One electron on the bare nuclei of C₂H₄FN (SMILES FC1CN1)

The 8 nuclei of C₂H₄FN are fixed by this idealized Z-matrix, in bohr and degrees:
F1
C2 F1 2.6
C3 C2 2.8 F1 118
N4 C3 2.75 C2 59 F1 105
H5 C2 2.05 F1 113 C3 −150
H6 C3 2.05 C2 118 N4 −105
H7 C3 2.05 C2 118 N4 105
H8 N4 1.95 C2 108 C3 105
One nonrelativistic electron in ℝ³ has H = −½Δ − Σ Zᵢ/rᵢ in atomic units. We enclose the deepest levels of this ion, C₂H₄FN³¹⁺.

Bounds are rounded outwards (lower ones down, upper ones up). Percentages come from the printed numbers.

Near a nucleus Z, the other 7 attract by Φ + U₁ + U₂ + …, where the multipole Uₗ has the angular mean square (Mₗrˡ)²/(2l+1), so M₁ is the field. Its 1s level should be near e = −Z²/2 − Φ. Distances are shown rounded, but all sums use them unrounded.
F1: Φ = 6/2.6 + 6/4.63 + 7/4.52 + 1/3.89 + 1/5.01 + 1/6.37 + 1/4.49 ≈ 5.989, so e ≈ −46.489. The fields, 0.89 from C2, 0.34 from N4, 0.28 from C3, 0.066 from H5 and 3 more, combine to M₁ = 1.57; M₂ = 0.441 and M₃ = 0.140.
C2: Φ = 9/2.6 + 6/2.8 + 7/2.73 + 1/2.05 + 2×1/4.18 + 1/3.82 ≈ 9.394, so e ≈ −27.394. The fields, 1.3 from F1, 0.94 from N4, 0.77 from C3, 0.24 from H5 and 3 more, combine to M₁ = 1.25; M₂ = 0.523 and M₃ = 0.341.
C3: Φ = 9/4.63 + 6/2.8 + 7/2.75 + 1/4.24 + 2×1/2.05 + 1/3.91 ≈ 8.099, so e ≈ −26.099. The fields, 0.93 from N4, 0.77 from C2, 0.42 from F1, 0.24 from H6 and 3 more, combine to M₁ = 1.62; M₂ = 0.401 and M₃ = 0.213.
N4: Φ = 9/4.52 + 6/2.73 + 6/2.75 + 1/4.14 + 2×1/4.09 + 1/1.95 ≈ 7.613, so e ≈ −32.113. The fields, 0.80 from C2, 0.79 from C3, 0.44 from F1, 0.26 from H8 and 3 more, combine to M₁ = 1.75; M₂ = 0.354 and M₃ = 0.170.

Cutting space into disjoint balls and their exterior, with Neumann conditions, lowers every level. For a nucleus alone in a ball of radius d, the slopes of hydrogen's regular s and p solutions at Zd give floors, in units of Z²: F (d = 1.2) has its first two levels above −0.501×81 and −0.136×81; N (d = 0.8) has its first two levels above −0.503×49 and −0.181×49; C (d = 0.9) has its first two levels above −0.504×36 and −0.183×36; H (d = 0.6) has no level under −2.557. In C2's ball the others attract by at most Σ Z/(distance − 0.9) ≈ 9/1.7 + 6/1.9 + 7/1.83 + 1/1.15 + 2×1/3.28 + 1/2.92, which rounds up to 14.1. The exterior's potential is harmonic, so it is lowest on some ball's surface. For each ball, here are that attraction, the floors under its first two levels, and the floor under the potential on its surface.
ball | others | first | second | surface
F1 | 9.3 | −49.9 | −20.4 | −16.8
C2 | 14.1 | −32.3 | −20.7 | −20.8
C3 | 11.8 | −30.0 | −18.4 | −18.5
N4 | 10.4 | −35.1 | −19.3 | −19.2
H8 (the worst H) | 11.9 | −14.5 | – | −13.6
So at most 4 levels lie under ρ = −20.8, set by C2's surface, and the ground energy is at least −49.9, against −512 for the united atom.

With that count, Temple's lower bound lies about σ²/(−20.8 − e) under the energy of a trial function with variance σ². A plain 1s has σ² ≈ M₁²/Z² + 9M₂²/2Z⁴ + 45M₃²/Z⁶. The factor 1 + Σ Uₗ(1/(lZ²) + r/((l+1)Z)), over l ≤ L, cancels those multipoles and gains about 9M₁²/4Z⁴ + 15M₂²/2Z⁶ + 525M₃²/8Z⁸.
F1: σ² ≈ 1.57²/81 + 0.441²/1458 + 0.140²/11810 ≈ 0.031, and with every remainder bounded it is at most 0.031, costing 0.031/25.7 = 0.0012. Polarizing gains 0.00085 + 2.7×10⁻⁶ + 3.0×10⁻⁸, and leaves σ² ≤ 0.00018, 7.9×10⁻⁶, 5.6×10⁻⁶ for L = 1, 2, 3.
C2: σ² ≈ 1.25²/36 + 0.523²/288 + 0.341²/1037 ≈ 0.044, and with every remainder bounded it is at most 0.045, costing 0.045/6.59 = 0.0068. Polarizing gains 0.0027 + 4.4×10⁻⁵ + 4.5×10⁻⁶, and leaves σ² ≤ 0.0012, 0.00023, 8.1×10⁻⁵ for L = 1, 2, 3.
C3: σ² ≈ 1.62²/36 + 0.401²/288 + 0.213²/1037 ≈ 0.074, and with every remainder bounded it is at most 0.075, costing 0.075/5.30 = 0.014. Polarizing gains 0.0046 + 2.6×10⁻⁵ + 1.8×10⁻⁶, and leaves σ² ≤ 0.0013, 0.00026, 0.00020 for L = 1, 2, 3.
N4: σ² ≈ 1.75²/49 + 0.354²/534 + 0.170²/2614 ≈ 0.063, and with every remainder bounded it is at most 0.064, costing 0.064/11.3 = 0.0057. Polarizing gains 0.0029 + 8.0×10⁻⁶ + 3.3×10⁻⁷, and leaves σ² ≤ 0.00046, 8.2×10⁻⁵, 6.7×10⁻⁵ for L = 1, 2, 3.

Lehmann's method treats the 4 functions together: if (H−λ)(H−ρ) is negative on the span of m of them, m levels lie between λ and ρ. Terms between sites are bounded by Cauchy–Schwarz. This and Ritz's upper bounds take 0.4 s of interval arithmetic. The table has each level's enclosure without polarization, its widths before rounding as L grows, and the best enclosure.
level | near | L=0 | widths at L=1, 2, 3 | best | width/Φ
1 | F1 | [−46.4906, −46.4893] | 7×10⁻⁶, 3×10⁻⁷, 2×10⁻⁷ | [−46.4902511, −46.4902509] | 3×10⁻⁶%
2 | N4 | [−32.1187, −32.1130] | 4×10⁻⁵, 6×10⁻⁶, 5×10⁻⁶ | [−32.115913, −32.115907] | 8×10⁻⁵%
3 | C2 | [−27.4011, −27.3942] | 0.0002, 3×10⁻⁵, 1×10⁻⁵ | [−27.39702, −27.39699] | 0.0003%
4 | C3 | [−26.114, −26.099] | 0.0002, 5×10⁻⁵, 3×10⁻⁵ | [−26.10400, −26.10396] | 0.0005%

The C levels spread over at least 1.29, from C2 up to C3. To more digits C3's e is in [−26.0993344, −26.0993343], so level 4 lies between 0.00462 and 0.00467 below it. The balls' −49.9 was 7.3% too low.